Glauber dynamics of a soft Widom–Rowlinson mixture on the square–octagon lattice

Every site of the square–octagon lattice (each site has 2 square bonds and 1 linking bond) has a particle A or B, or none (0). A configuration's weight has a factor 1/4 per square bond that joins A to B, 0 per linking bond that joins A to B and 1/2 per particle. At rate 1 each site is redrawn given the rest. Bound the generator's least nonzero decay rate Δ, for all large periodic systems whose sides are multiples of 6 cells.

All bounds and ranges are rounded outwards (lower limits down, upper ones up). The percentage width comes from the printed bounds.

Dobrushin's bound. A one-site difference between two coupled copies heals at rate 1. It spreads to a neighbour no faster than its influence, the total variation by which it changes that neighbour's law. So Δ ≥ 1 − Σ influence. Throughout, outside neighbours are treated as independent, even if shared or adjacent, which only adds cases. A site's law, as one neighbour (the partner) changes, with one row for each value of its odds, up to symmetry:
other neighbours | odds A:0:B without the partner | odds if the partner is A, 0, B | influence
square bond:
square 0, linking 0 | 1:2:1 | 4:8:1, 1:2:1, 1:8:4 | 3/13
square A, linking A | 1:2:0 | 1:2:0, 1:2:0, 1:8:0 | 2/9
square A, linking B | 0:8:1 | 0:32:1, 0:8:1, 0:8:1 | 8/99
square A, linking 0 | 4:8:1 | 16:32:1, 4:8:1, 1:8:1 | 111/490
linking bond:
square AB | 1:8:1 | 1:8:0, 1:8:1, 0:8:1 | 1/9
square 00 | 1:2:1 | 1:2:0, 1:2:1, 0:2:1 | 1/3
square A0 | 4:8:1 | 1:2:0, 4:8:1, 0:8:1 | 1/3
square AA | 16:32:1 | 1:2:0, 16:32:1, 0:32:1 | 1/3
Here 1 − (2·3/13 + 1·1/3) gives Δ ≥ 8/39.

Pairs. Minus the generator is a sum H of projectors hₓ = 1 − (conditional average over site x), which commute unless adjacent, so H² ≥ H + Σ{h,h′} over bonds. Also {h,h′} ≥ −c(h + h′), with c the two sites' maximal correlation given the rest. The largest distinct values:
bond | their odds without each other | joint weights | c²
square | 1:2:1, 1:2:1 | [[4,8,1], [8,16,8], [1,8,4]] | 9/169
linking | 1:2:1, 1:2:1 | [[1,2,0], [2,4,2], [0,2,1]] | 1/9
So the largest c on each bond equals the largest influence, and this gains nothing on Dobrushin.

The coefficient of h may depend on the other sites, which h leaves alone. An exact check shows {h,h′} + ah + a′h′ ≥ 0 with these a, listed by the site's odds without its partner, for partner A, 0, B:
square bond: 1:2:0 → 0.04, 0.17, 0.78; 4:8:1 → 0.22, 0.2, 0.32; 1:2:1 → 0.26, 0.22, 0.26; 1:8:0 → −0.17, 0.15, 0.58; 1:8:4 → 0.32, 0.2, 0.22; 0:8:1 → 0.58, 0.15, −0.17; 0:2:1 → 0.78, 0.17, 0.04
linking bond: 16:32:1 → 0.67, 0.33, −0.4; 4:8:1 → 0.55, 0.3, −0.18; 1:8:1 → 0.14, 0.11, 0.14; 1:8:4 → −0.18, 0.3, 0.55; 1:32:16 → −0.4, 0.33, 0.67; 1:2:1 → 0.42, 0.31, 0.42
Over its bonds, a site's a add up, for example, to 0.04 + 0.17 + 0.55 = 0.76 amid square A0, linking A; 0.2 + 0.26 + 0.3 = 0.76 amid square A0, linking 0; 0.32 + 0.32 + 0.11 = 0.75 amid square AB, linking 0; 2·0.17 + 0.42 = 0.76 amid square 00, linking A; 2·0.22 + 0.31 = 0.75 amid square 00, linking 0; 0.2 + 0.26 + 0.3 = 0.76 amid square 0B, linking 0; 2·0.17 + 0.42 = 0.76 amid square 00, linking B; 2·0.22 + 0.33 = 0.77 amid square BB, linking 0. The largest possible sum is 0.77, so Δ ≥ 0.23.

Clusters. A semidefinite program shares the products in H² among the bonds and the connected sets of k sites, so that each set's Σb{h,h′} + Σah is ≥ 0 for every boundary. Then Δ ≥ 1 − Σa, summed over the sets that contain a site.
k | shapes | boundary cases | Δ ≥ (each a constant) | Δ ≥ (each a depends on the neighbours) | unknowns in the latter | seconds
2 | 2 | 49 | 0.205 | 0.258 | 39 | 0.06
3 | 2 | 259 | 0.293 | 0.346 | 149 | 2
Without the positive products of non-neighbours, k = 3 gives 0.295.

Upper bound. Δ ≤ ⟨H²⟩/⟨H⟩ for any test function. Take Σεₓuₓ, with u = 1, 0, −1 on A, 0, B and ε of one sign. With dₓ = hₓuₓ, the ratio is 1 + 2Σ_bonds Re(ε*ε′)⟨dd′⟩/Σ_sites |ε|²⟨d²⟩. Each average lies between its extremes over all boundary conditions of a surrounding patch:
patch | ⟨d²⟩ | ⟨dd′⟩ square | ⟨dd′⟩ linking | Δ ≤
6 sites (0.02 s) | 0.286 to 0.371 | −0.0689 to −0.0424 | −0.113 to −0.066 | 0.594
10 sites (0.06 s) | 0.298 to 0.322 | −0.0568 to −0.0438 | −0.0854 to −0.0713 | 0.507
12 sites (0.4 s) | 0.303 to 0.321 | −0.0509 to −0.0444 | −0.0796 to −0.0727 | 0.497
Per cell, the last is 1 + (−8·0.0444 − 4·0.0727)/(4·0.321). So 0.346 ≤ Δ ≤ 0.497, a width of 30% of the upper bound.